A strict-correlation bound on the ground state of six electrons hopping on 8 sites of a triangular lattice

A finite lattice model has six spin-½ electrons, at most two per site. Along two unit vectors at 60°, the sites are A (1,0), B (2,0), C (0,1), D (1,1), E (2,1), F (0,2), G (1,2), H (0,3):

   A B
  C D E
   F G
    H

The gate-screened pair energy 120(1/r − 1/√(r² + 16)) is rounded to w = 91, 42, 33, 20 at squared distances r² = 1, 3, 4, 7. A pair on one site has w = 180. With n_i counting the particles on site i, the Hamiltonian is Ĥ = T + W, where W is the total repulsion and T hops with amplitude −t = −20 along the bonds AB, AC, AD, BD, BE, CD, CF, DE, DF, DG, EG, FG, FH, GH. E₀ is its lowest eigenvalue.

Bounds are rounded outwards (lower ones down, upper ones up). Gaps come from the printed numbers.

The pair energies are
    A   B   C   D   E   F   G   H
A 180  91  91  91  42  42  33  20
B     180  42  91  91  33  42  20
C         180  91  33  91  42  33
D             180  91  91  91  42
E                 180  42  91  33
F                     180  91  91
G                         180  91
H                             180

Upper bounds. Without hopping, the best configuration (list of occupied sites) is ABCEHH, with repulsion 782, so E₀ ≤ 782. A trial vector from diagonalizing 3136 states of least |S_z| gives E₀ ≤ 660.22, with ⟨n⟩ = A 0.88, B 0.88, C 1.00, D 0.16, E 1.00, F 0.37, G 0.37, H 1.35 (rounding makes them total 6.01). Gaps are relative to the 121.78 that hopping gains.

Lower bounds. For any potential u, Ĥ = (T + Σ u_i n_i) + (W − Σ u_i n_i). The first part describes free fermions, and is at least the sum of its lowest filled levels, which are rounded down here. The second is classical, and is at least its minimum over the 784 configurations.
1. Take u = 0. The filled levels sum to −2·75.69 − 2·32.18 − 2·20.00 = −255.74. The classical minimum is 782, at ABCEHH. So E₀ ≥ 526.26 (gap 110%).
2. Take the mean field of the trial occupations, Σ_{j≠i} w_ij ⟨n_j⟩ + 90⟨n_i⟩, rounded and shifted: u = (65, 65, 51, 184, 51, 106, 106, 0). The filled levels sum to −2·10.38 + 2·14.91 + 2·37.95 = 84.96. The classical minimum is 960 − 526 = 434, at ABDFGH. So E₀ ≥ 518.96 (gap 116%).
3. Maximize over u, which is Kohn–Sham theory with the strictly correlated functional, and round: u = (3, 3, 7, 123, 7, 40, 40, 0). The filled levels sum to −2·45.18 − 2·19.24 − 2·10.58 = −150.00. The classical minimum is 911 − 176 = 735, at ABCDGH (tied with ABCEFH, ABCEGH, ABDEFH, ACDEGH, ACDEHH, BCDEFH and BCDEHH). So E₀ ≥ 585.00 (gap 62%).

Before u is rounded, mixtures of the free ground states and of the classical minima share one density, A 0.94, B 0.94, C 0.99, D 0.14, E 0.99, F 0.44, G 0.44, H 1.12 (uncertified). The determinant of the filled levels is itself a trial state, with energy at most 711.5. The gap of 75.22 has two sources: the trial vector lies 29.56 above step 3's sum of levels and 45.66 above its classical minimum. Eight of the vector's likeliest configurations are
configuration | repulsion W | Σu | W − Σu above its minimum | probability
ABCEHH | 782 | 20 | 27 | 0.179
ABCEFH | 795 | 60 | 0 | 0.138
ABCEGH | 795 | 60 | 0 | 0.138
ACEEHH | 839 | 24 | 80 | 0.030
BCCEHH | 839 | 24 | 80 | 0.030
ACEEFH | 848 | 64 | 49 | 0.025
BCCEGH | 848 | 64 | 49 | 0.025
ACDEHH | 875 | 140 | 0 | 0.016

Changing the hopping, with u optimized anew and each gap relative to that hopping's gain:
t | E₀ ≥, with u = 0 | E₀ ≥, best u | E₀ ≤ | gap
2 | 756.4 | 770.68 | 779.93 | 447%
5 | 718.0 | 745.56 | 770.08 | 206%
20 | 526.2 | 585.00 | 660.22 | 62%
50 | 142.7 | 231.21 | 333.32 | 23%
200 | −1775.2 | −1651.62 | −1533.19 | 5.1%